Two spinless fermions in a triple well, in one dimension

Two spinless fermions (ħ = m = 1) move in the continuum on the whole line, in the potential v(x) = −3.5 exp(−(x + 2)²) − 3 exp(−x²) − 3 exp(−(x − 2)²). They have the softened dipolar repulsion w(r) = 0.5/(r² + 0.5625)^(3/2). E is the lowest level, and E′ the second level.

Bounds, including those on v and orbital energies, are rounded outwards (lower ones down, upper ones up). Tabulated gaps come from the printed numbers.

Cutting the line at ±7 with Neumann conditions can only lower E, and v ≥ −0.001 outside. With one or two particles out there, their repulsion dropped and the rest bounded as below, the energy is at least −2.724 − 0.001 = −2.725 or −2 × 0.001 = −0.002. So a lower bound for |x| < 7 holds on the whole line, up to −2.725.

Inside the cuts, orbitals 1 to 4 have energies of at least −2.724, −2.371, −1.892, −0.931. Dropping w gives E ≥ −2.724 − 2.371 = −5.095.

A preliminary trial state gives E ≤ −5.04. Bazley's inequality w ≥ P[P(w + c)⁻¹P]⁻¹P − c holds for any projection P and shift c > 0. If P keeps the orbital products with energy under the cutoff −5.04 + c, all others stay at or above −5.04, and a finite matrix gives the bound. For the orbitals (1,2) alone, ⟨w⟩ ≈ 0.222 − 0.162 ≈ 0.060 would become 1/1.332 − 0.7 ≈ 0.051 at c = 0.7. The cutoff −4.34 keeps (1,2) and (1,3), where 1/(w + 0.7) ≈ [[1.332, −0.046], [−0.046, 1.296]]. From unrounded entries and orbital energies, H becomes [[−5.043, 0.027], [0.027, −4.543]], which gives −5.045. The best trial state's main configurations in the first eight orbitals have these uncertified weights.
orbitals | energy | in that matrix's lowest state | in the best trial state
(1,2) | −2.724 − 2.371 = −5.095 | 0.9972 | 0.9934
(1,3) | −2.724 − 1.892 = −4.616 | 0.0028 | 0.0035
(2,3) | −2.371 − 1.892 = −4.263 | left out | 0.0024
(3,4) | −1.892 − 0.931 = −2.823 | left out | 0.0003
(2,4) | −2.371 − 0.931 = −3.302 | left out | 0.0002
all others | – | under 0.0005 | 0.0002

Rayleigh–Ritz with walls at ±7 gives upper bounds, and gaps are relative to w's effect, 0.0547.
c | cutoff | Neumann states | lower | upper | gap
0.7 | −4.34 | 2 | −5.0443 | −5.0362 | 15%
2 | −3.04 | 5 | −5.0412 | −5.0389 | 4.2%
3 | −2.04 | 15 | −5.04067 | −5.03977 | 1.6%
5 | −0.04 | 37 | −5.04040 | −5.04007 | 0.60%
10 | 4.96 | 116 | −5.040298 | −5.040245 | 0.097%
30 | 24.96 | 431 | −5.0402830 | −5.0402801 | 0.0053%
So −5.0402830 ≤ E ≤ −5.0402801. Even without w, the enclosures of the orbital energies would leave a gap of 1.3×10⁻⁶. Removing one particle leaves one particle in [−2.72382, −2.72381], costing 2.3164601 to 2.3164730.

The same method encloses the other states.
state | bound without w (inside the cuts) | main orbitals and weight | lower | upper | minus E
second level | −4.616 | (1,3), 99% | −4.5332735 | −4.5332695 | [0.5070066, 0.5070135]
third level | −4.263 | (2,3), 99% | −4.1765637 | −4.1765594 | [0.8637164, 0.8637236]

Other repulsions give:
w | E | E′ − E
0.05/(r² + 0.5625)^(3/2) | [−5.08852, −5.08850] | [0.48175, 0.48179]
0.125/(r² + 0.5625)^(3/2) | [−5.07983, −5.07982] | [0.48582, 0.48584]
0.25/(r² + 0.5625)^(3/2) | [−5.06596, −5.06595] | [0.49272, 0.49275]
0.75/(r² + 0.5625)^(3/2) | [−5.01697, −5.01696] | [0.52167, 0.52169]